Three charges: a lower bound from the local energy, built term by term

Particles 1, 2 and 3 move with masses 1, 1 and 1 and charges −1, −1 and 4, and their centre of mass is at rest. The distances of 1 and 2 from 3 are a and b, and from each other u. Throughout, ∇² stands for Σ∇ᵢ²/mᵢ and ∇f·∇g for Σ∇ᵢf·∇ᵢg/mᵢ, summed over the moving particles. E is the ground-state energy. In units with ħ = 1, in which the Coulomb energy of unit charges at unit distance is 1,
  H = −∇²/2 + V, with V = −4/a − 4/b + 1/u.
A large variational calculation gives E ≈ −7.05699 (computed), and the continuum starts at −4. The task is to prove a lower bound without a basis set.

Use Hylleraas's coordinates s = a + b, t = a − b and u. Let p = ab, and let c = (a² + b² − u²)/(2ab) be the cosine of the angle at 3. So V = 1/u − 4s/p, and the configurations are |t| ≤ u ≤ s. The lowest state is unique and has no nodes, so it is a function of s, t and u that is even in t. With Δ = ∇²,
  |∇s|² = 4 + 2c, |∇t|² = 4 − 2c, |∇u|² = 2, ∇s·∇t = 0, ∇s·∇u = s(1 − c)/u, ∇t·∇u = t(1 + c)/u, Δs = 4s/p, Δt = −4t/p, Δu = 4/u.

The local energy of φ = exp(−S) is
  W = Hφ/φ = V + ΔS/2 − |∇S|²/2.
For any state ψ of this form, integration by parts gives ⟨ψ|H − W|ψ⟩ = ∫|∇ψ − ψ∇φ/φ|²/2 ≥ 0, so E ≥ inf W (Barta's inequality). Here S must be finite inside the region. It may have cusps, but no kink across a surface, which would add a delta function to W. W is concave in the coefficients of S, so optimizing them is a convex problem with one constraint for each configuration, and only a few constraints are active. Adding a multiple of f to S changes W at the rate Δf/2 − ∇S·∇f. It can raise the best bound by at most its coefficient times the sum of these rates, weighted by the active constraints' Lagrange multipliers. Limits are for ε → 0⁺. Where W diverges, the constraint is that its leading coefficient is not negative, and the rates are those of that coefficient. The rates use the printed coefficients. Multipliers and optimized values are only computed. The multipliers add up to 1, apart from those where W diverges, and negligible ones are left out. “Proved” means that W ≥ the bound, with its denominators cleared, was verified rigorously for all configurations by Bernstein subdivision. Proved bounds are rounded down, and the gaps and their percentages come from the bounds and E as printed.

Start with S = αs + βu, for which
  W = (2β + 1)/u − 2α² − β² − αβs(1 − c)/u + 2(α − 2)s/p − α²c.
With β = 0 and α = 2, E ≥ −12 is proved, which leaves a gap of 4.9 to the computed E.
At the optimum, the active constraints are:
  (1) s = 2/ε, t = 1/ε, u = 1/ε (both far away, in line on the same side of 3): W → −3α² − β², multiplier 1
  (2) s = 1 + ε, t = 1, u = 1 (particle 2 at 3, in line on the same side of 3): εW → 4α − 8, multiplier 3

Each new term comes from a scan of simple ones, with constants sized from the variational wave function. Every candidate in turn is added, with all the coefficients roughly optimized, and one is picked by how much of the gap it closes, with a penalty for a long Δf. The other candidates shown are sampled afterwards, favouring those that gain, but leaving out any that beat it or nearly tie. Pairs of the candidates shown are tried too, though some may be skipped. A pair is kept only if it looks clearly better than those tried that include the term picked and have no tiny coefficient. The search also tries dropping a term that it added earlier, or changing any constant in it. These tries are reported only when they are adopted.

Round 1. About 80 candidates are tried for a term γf, including these:
  f = u²/(0.5 + s), Δf = 12/(0.5 + s) + 4s(c − 1)/(0.5 + s)² − 4su²/(p(0.5 + s)²) + 4u²(2 + c)/(0.5 + s)³.
  f = t²/u, Δf = −4t²(1 + c)/u³ + 8/u − 8t²/(up) − 4c/u.
  f = a²/(2 + a) + b²/(2 + b), Δf = 12/(2 + a) − 12a/(2 + a)² + 4a²/(2 + a)³ + 12/(2 + b) − 12b/(2 + b)² + 4b²/(2 + b)³.
  f = u², Δf = 12. It makes ε²W → −4γ² at s = 1/ε, t = 0, u = 1/ε, so γ = 0.
With all the coefficients optimized again:
  f | rates at (1), (2) | weighted sum | best γ | bound
  u²/(0.5 + s) | 3, −1.8 | −2.4 | no gain (meaning under about 1% of what is left to gain)
  t²/u | 0, −8 | −24 | −0.11 | −10.3
  a²/(2 + a) + b²/(2 + b) | −12, 0 | −12 | −1.5 | −8.7
Keep a²/(2 + a) + b²/(2 + b), so that S = αs + βu + γ(a²/(2 + a) + b²/(2 + b)).
With γ = −1.5, β = 0.7 and α = 2.3, E ≥ −8.74 is proved, which leaves a gap of 1.7.
At the optimum, the active constraint is:
  (1) s = 1.32, t = 0.77, u = 0.91 (54° apart as seen from 3): multiplier 1

Round 2. About 80 candidates are tried for a term δf, including these:
  f = ln(1 + s² + t²), Δf = 8(6 + 3s² + 3t² + 2u²)/(1 + s² + t²)².
  f = u²/(2 + s)³, Δf = 12/(2 + s)³ + 12s(c − 1)/(2 + s)⁴ − 12su²/(p(2 + s)⁴) + 24u²(2 + c)/(2 + s)⁵.
  f = u²/(s + u), Δf = 4(3s³ − st² − 2su² − 2t²u − 2u³)/((s + u)²(s² − t²)).
  f = st²/(3 + s² + t²), Δf = 4s(2 − c)/(3 + s² + t²) − 4st²/(p(3 + s² + t²)) + 8st²(c − 8)/(3 + s² + t²)² − 8s³t²/(p(3 + s² + t²)²) + 8st⁴/(p(3 + s² + t²)²) + 16s³t²(2 + c)/(3 + s² + t²)³ + 16st⁴(2 − c)/(3 + s² + t²)³.
With all the coefficients optimized again:
  f | rate at (1) | best δ | bound
  ln(1 + s² + t²) | −2.1 | −0.18 | −8.45
  u²/(2 + s)³ | 0.099 | 7.1 | −8.15
  u²/(s + u) | 0.67 | 1.7 | −7.83
  st²/(3 + s² + t²) | −1.8 | −0.42 | −8.19
Keep u²/(s + u), so that S = αs + βu + γ(a²/(2 + a) + b²/(2 + b)) + δu²/(s + u).
With δ = 1.7, γ = −1.4, β = −0.5 and α = 2.55, E ≥ −7.85 is proved, which leaves a gap of 0.79.
At the optimum, the active constraints are:
  (1) s = 1.51, t = 0.91, u = 1.12 (66° apart as seen from 3): multiplier 0.66
  (2) s = 1.5, t = 0.91, u = 1.16 (74° apart as seen from 3): multiplier 0.34
  (3) s = 1 + ε, t = 0, u = ε (particles 1 and 2 together): εW → 2β + 1, multiplier 0.31

Round 3. About 80 candidates are tried for a term ηf, including these:
  f = ln(0.3 + u), Δf = 4/(u(0.3 + u)) − 2/(0.3 + u)².
  f = t², Δf = 8 − 8t²/p − 4c. It makes ε²W → −4η² at s = 2/ε, t = 1/ε, u = 1/ε, so η = 0.
  f = ln(1 + u), Δf = 4/(u(1 + u)) − 2/(1 + u)².
  f = t²/u.
With all the coefficients optimized again:
  f | rates at (1), (2), (3) | weighted sum | best η | bound
  ln(0.3 + u) | −0.85, −1.1, 6.7 | 1.1 | 0.022 | −7.81
  ln(1 + u) | −0.46, −0.62, 2 | 0.11 | 0.10 | −7.82
  t²/u | −5.3, −4.4, 2 | −4.4 | −0.056 | −7.60
Keep t²/u, so that S = αs + βu + γ(a²/(2 + a) + b²/(2 + b)) + δu²/(s + u) + ηt²/u.
With η = −0.06, δ = 1.4, γ = −0.95, β = −0.4 and α = 2.29, E ≥ −7.61 is proved, which leaves a gap of 0.55.
At the optimum, the active constraints are:
  (1) s = 1.3, t = 0, u = 0.67 (62° apart as seen from 3): multiplier 0.69
  (2) s = 0.92, t = 0.58, u = 0.92 (in line on opposite sides of 3): multiplier 0.13
  (3) s = 1.56, t = 1.08, u = 1.26 (70° apart as seen from 3): multiplier 0.09
  (4) s = 1/ε + 0.3, t = 1/ε, u = 1/ε (particle 1 far away, in line on the same side of 3): multiplier 0.09
  (5) s = 1 + ε, t = 0, u = ε (particles 1 and 2 together): εW → 2β + 2η + 1, multiplier 0.052
Constraint (4) lies on s = 1/ε + ℓ, t = 1/ε, u = 1/ε for some ℓ, where
  W → (4α − δ − 8η − 8)/ℓ + 6γ/(2 + 0.5ℓ) − 3γℓ/(2 + 0.5ℓ)² + γℓ²/(2(2 + 0.5ℓ)³) − 3(α + γ/2 − δ/4 + γℓ/(2(2 + 0.5ℓ)) − γℓ²/(8(2 + 0.5ℓ)²))² − (β + γ/2 + 3δ/4 + η − γℓ/(2(2 + 0.5ℓ)) + γℓ²/(8(2 + 0.5ℓ)²))².

Round 4. About 80 candidates are tried for a term ζf, including these:
  f = 1/(10 + s + u), Δf = −4/(u(10 + s + u)²) − 4s/(p(10 + s + u)²) + 4(3 + c)/(10 + s + u)³ + 4s(1 − c)/(u(10 + s + u)³).
  f = t⁴/s³, Δf = 24t²(2 − c)/s³ + 24t⁴(2 + c)/s⁵ − 28t⁴/(s³p).
  f = s²/(2 + s), Δf = 4(2 + c)/(2 + s) + 8s²/(p(2 + s)) − 8s(2 + c)/(2 + s)² − 4s³/(p(2 + s)²) + 4s²(2 + c)/(2 + s)³.
  f = u²/(5 + s)³, Δf = 12/(5 + s)³ + 12s(c − 1)/(5 + s)⁴ − 12su²/(p(5 + s)⁴) + 24u²(2 + c)/(5 + s)⁵.
  f = su²/(1 + s² + t²).
  f = s²/(5 + s), Δf = 4(2 + c)/(5 + s) + 8s²/(p(5 + s)) − 8s(2 + c)/(5 + s)² − 4s³/(p(5 + s)²) + 4s²(2 + c)/(5 + s)³.
With all the coefficients optimized again:
  f | rates at (1), (2), (3), (4), (5) | weighted sum | best ζ | bound
  1/(10 + s + u) | 0.021, −0.047, −0.0033, 0, −0.017 | 0.0072 | 19 | −7.54
  t⁴/s³ | 0, 5.2, 0.39, −70, 0 | −5.6 | no gain
  s²/(2 + s) | −1.2, 5.5, 1.7, 4.9, 0 | 0.48 | 0.12 | −7.58
  u²/(5 + s)³ | 0.0114, −0.0400, −0.00279, 0, 0 | 0.0024 | no gain
  su²/(1 + s² + t²) | 0.79, 0.78, 0.79, 6.5, 0 | 1.3 | 0.25 | −7.46
  s²/(5 + s) | −0.52, 3.0, 1.2, 4.9, 0 | 0.58 | 0.18 | −7.57
Keep su²/(1 + s² + t²), so that S = αs + βu + γ(a²/(2 + a) + b²/(2 + b)) + δu²/(s + u) + ηt²/u + ζsu²/(1 + s² + t²).
With ζ = 0.2, η = −0.08, δ = 1.2, γ = −0.6, β = −0.4 and α = 2.14, E ≥ −7.48 is proved, which leaves a gap of 0.42.
At the optimum, the active constraints are:
  (1) s = 1.31, t = 0.28, u = 0.81 (73° apart as seen from 3): multiplier 0.99991
  (2) s = 0.08, t = 0.05, u = 0.08 (in line on opposite sides of 3): multiplier 0.00009
  (3) s = ε + ε², t = ε, u = ε (both at 3, in line on the same side of 3): ε²W → 4α − δ − 8η − 8, multiplier 0.46
  (4) s = 1 + ε, t = 0, u = ε (particles 1 and 2 together): εW → 2β + 2η + 1, multiplier 0.18

Round 5. About 55 candidates are tried for a term κf, including these:
  f = 1/(1 + s + u), Δf = −4/(u(1 + s + u)²) − 4s/(p(1 + s + u)²) + 4(3 + c)/(1 + s + u)³ + 4s(1 − c)/(u(1 + s + u)³).
  f = ln(1 + s²), Δf = 4(2 + c)/(1 + s²) + 8s²/(p(1 + s²)) − 8s²(2 + c)/(1 + s²)².
  f = t²u/(0.5 + s)², Δf = 4t²(2 + c)/(u(0.5 + s)²) + 4u(2 − c)/(0.5 + s)² − 8t²u/(p(0.5 + s)²) + 4st²(c − 1)/(u(0.5 + s)³) − 8st²u/(p(0.5 + s)³) + 12t²u(2 + c)/(0.5 + s)⁴.
  f = u²/(0.5 + s).
  f = u³/s², Δf = 12u(1 + c)/s² + 12u³(2 + c)/s⁴ − 8u³/(s²p).
  f = t²/(1 + u)², Δf = 4(2 − c)/(1 + u)² − 8t²/(p(1 + u)²) − 8t²(2 + c)/(u(1 + u)³) + 12t²/(1 + u)⁴.
  f = u³/(0.5 + s)², Δf = 24u/(0.5 + s)² + 12su(c − 1)/(0.5 + s)³ − 8su³/(p(0.5 + s)³) + 12u³(2 + c)/(0.5 + s)⁴.
With all the coefficients optimized again:
  f | rates at (1), (2), (3), (4) | weighted sum | best κ | bound
  1/(1 + s + u) | 0.54, −130, −4, −0.5 | −1.4 | −0.083 | −7.43
  ln(1 + s²) | −2.3, 27, 0, 0 | −2.3 | −0.048 | −7.42
  t²u/(0.5 + s)² | 0.83, −1.2, 0, 0 | 0.83 | 0.025 | −7.45
  u²/(0.5 + s) | 1.1, 5.1, 0, 0 | 1.1 | 0.091 | −7.39
  u³/s² | 3.76, −258, −8, 0 | 0.056 | no gain
  t²/(1 + u)² | 0.80, −3.7, 0, 0 | 0.80 | 0.028 | −7.45
  u³/(0.5 + s)² | 1.5, 1.4, 0, 0 | 1.5 | 0.042 | −7.41
Keep u²/(0.5 + s), so that S = αs + βu + γ(a²/(2 + a) + b²/(2 + b)) + δu²/(s + u) + ηt²/u + ζsu²/(1 + s² + t²) + κu²/(0.5 + s).
With κ = 0.09, ζ = 0.22, η = −0.08, δ = 1, γ = −0.57, β = −0.407 and α = 2.1, E ≥ −7.4 is proved, which leaves a gap of 0.34.

In all, S = 2.1s − 0.407u − 0.57(a²/(2 + a) + b²/(2 + b)) + u²/(s + u) − 0.08t²/u + 0.22su²/(1 + s² + t²) + 0.09u²/(0.5 + s)
gives E ≥ −7.4. The gap is 6.9% of the first one, and 11% of the binding energy. Optimized, all the terms give −7.39, and leaving out one that was added earlier would give:
  without a²/(2 + a) + b²/(2 + b): −9.3
  without u²/(s + u): −7.56
  without t²/u: −7.80
  without su²/(1 + s² + t²): −7.60